Smearing bounds for a quantum plasma of four species

Point charges Z fill space on a rigid background of charge density −3/(4πr_s³), with Coulomb forces, in Hartree units. We bound the ground-state energy per particle, ε, at r_s = 0.03, 0.15, 1.5 and 10.

Species | Fixed share | Z | Mass | Statistics
A | 0.2 | 2 | 1 | Fermi, one flavour
B | 0.1 | 3 | 2 | Bose
C | 0.3 | 4 | 3 | Bose
D | 0.4 | 5 | 5 | Fermi, four flavours

Bounds are rounded outwards (lower ones down, upper ones up) unless marked ≈, and each species' trial energy is rounded up. Gaps come from the printed numbers.

Following Lieb and Narnhofer, smear each charge over a radius R, with a share Q(y) of it within yR. By Newton's theorem that lowers the repulsion, and with the self-energies Z²α/R added the electrostatic energy is positive. Here α = (1 + ∫₀¹Q²/y² dy)/2. The background costs ZβR²/(2r_s³) more, with β = ∫₀¹y² dQ. The best R = r_s∛(Zα/β) bounds the potential energy by −cZ^(5/3)/r_s, where c = (3/2)∛(α²β).

(a) The density ∝ y(1 + 4y²)(1 − y²) has Q = y⁴ + 2y⁶ − 2y⁸, so Q²/y² = y⁶ + 4y⁸ − 8y¹² + 4y¹⁴. Then 2α = 1 + 1/7 + 4/9 − 8/13 + 4/15 = 5072/4095, and β = 2/3 + 3/2 − 8/5 = 17/30. So ∛(α/β) = 1.030 and c ≤ 0.9019.

(b) The density ∝ y(1 + 3y²)(1 − y⁵) has Q = (99/145)y⁴ + (198/145)y⁶ − (44/145)y⁹ − (108/145)y¹¹, so Q²/y² = (9801/21025)y⁶ + (39204/21025)y⁸ + (39204/21025)y¹⁰ − (8712/21025)y¹¹ − (38808/21025)y¹³ − (42768/21025)y¹⁵ + (1936/21025)y¹⁶ + (9504/21025)y¹⁸ + (11664/21025)y²⁰. Then 2α = 1 + 9801/147175 + 4356/21025 + 3564/21025 − 726/21025 − 2772/21025 − 2673/21025 + 1936/357425 + 9504/399475 + 3888/147175 = 2292081/1901501, and β = 66/145 + 297/290 − 36/145 − 1188/1885 = 453/754. So ∛(α/β) = 1.001 and c ≤ 0.9031.

(c) The density ∝ y(1 + 5y)(1 − y³) has Q = (14/27)y⁴ + (56/27)y⁵ − (8/27)y⁷ − (35/27)y⁸, so Q²/y² = (196/729)y⁶ + (1568/729)y⁷ + (3136/729)y⁸ − (224/729)y⁹ − (1876/729)y¹⁰ − (3920/729)y¹¹ + (64/729)y¹² + (560/729)y¹³ + (1225/729)y¹⁴. Then 2α = 1 + 28/729 + 196/729 + 3136/6561 − 112/3645 − 1876/8019 − 980/2187 + 64/9477 + 40/729 + 245/2187 = 5845696/4691115, and β = 28/81 + 40/27 − 56/243 − 28/27 = 136/243. So ∛(α/β) = 1.036 and c ≤ 0.9018.

The uniform ball has α = β = 3/5 and c = 9/10, the best of these. Here ⟨Z^(5/3)⟩ = 0.2 × 3.1748 + 0.1 × 6.2403 + 0.3 × 10.079 + 0.4 × 14.620 = 10.131, which one radius for all would raise to ∛(⟨Z²⟩²⟨Z⟩) = ∛(16.5² × 3.9) = 10.202. Ideal Fermi seas bound the kinetic energy by (0.2 × 0.24211 + 0.4 × 0.030504)/r_s² ≈ 0.060624/r_s². From above, fermions take the best of a Fermi sea, a polarized one and a polarized determinant of Gaussians on a bcc lattice while bosons take a Bogoliubov state or a bcc crystal of Gaussians. The species are either mixed but independent, or apart in neutral domains, and the table has each one's energy per particle.

r_s | 0.03 | 0.15 | 1.5 | 10
ε ≥, uniform balls of one radius | −238.7 | −58.52 | −6.095 | −0.9176
ε ≥, (a) | −237.3 | −58.22 | −6.065 | −0.9132
ε ≥, (b) | −237.7 | −58.31 | −6.073 | −0.9144
ε ≥, (c) | −237.2 | −58.22 | −6.064 | −0.9131
ε ≥, uniform balls with R ∝ ∛Z | −236.6 | −58.10 | −6.052 | −0.9112
A mixed | 240.5 (sea) | 5.05 (sea) | −0.519 (crystal) | −0.1115 (crystal)
B mixed | −27.6 (Bogoliubov) | −7.18 (crystal) | −1.307 (crystal) | −0.2215 (crystal)
C mixed | −74.1 (Bogoliubov) | −24.14 (crystal) | −3.540 (crystal) | −0.5792 (crystal)
D mixed | −143.0 (crystal) | −51.40 (crystal) | −6.404 (crystal) | −1.0140 (crystal)
ε ≤, mixed | −34.0 | −27.51 | −3.858 | −0.6238
A apart | 1166.7 (sea) | 36.90 (sea) | −0.738 (crystal) | −0.2171 (crystal)
B apart | −59.3 (Bogoliubov) | −13.72 (Bogoliubov) | −2.726 (crystal) | −0.5009 (crystal)
C apart | −106.8 (Bogoliubov) | −30.60 (crystal) | −5.075 (crystal) | −0.8482 (crystal)
D apart | −148.0 (polarized) | −61.53 (crystal) | −7.914 (crystal) | −1.2623 (crystal)
ε ≤, apart | 136.2 | −27.78 | −5.108 | −0.8528
best gap/(0.9⟨Z^(5/3)⟩/r_s) | 67% | 50% | 16% | 6.4%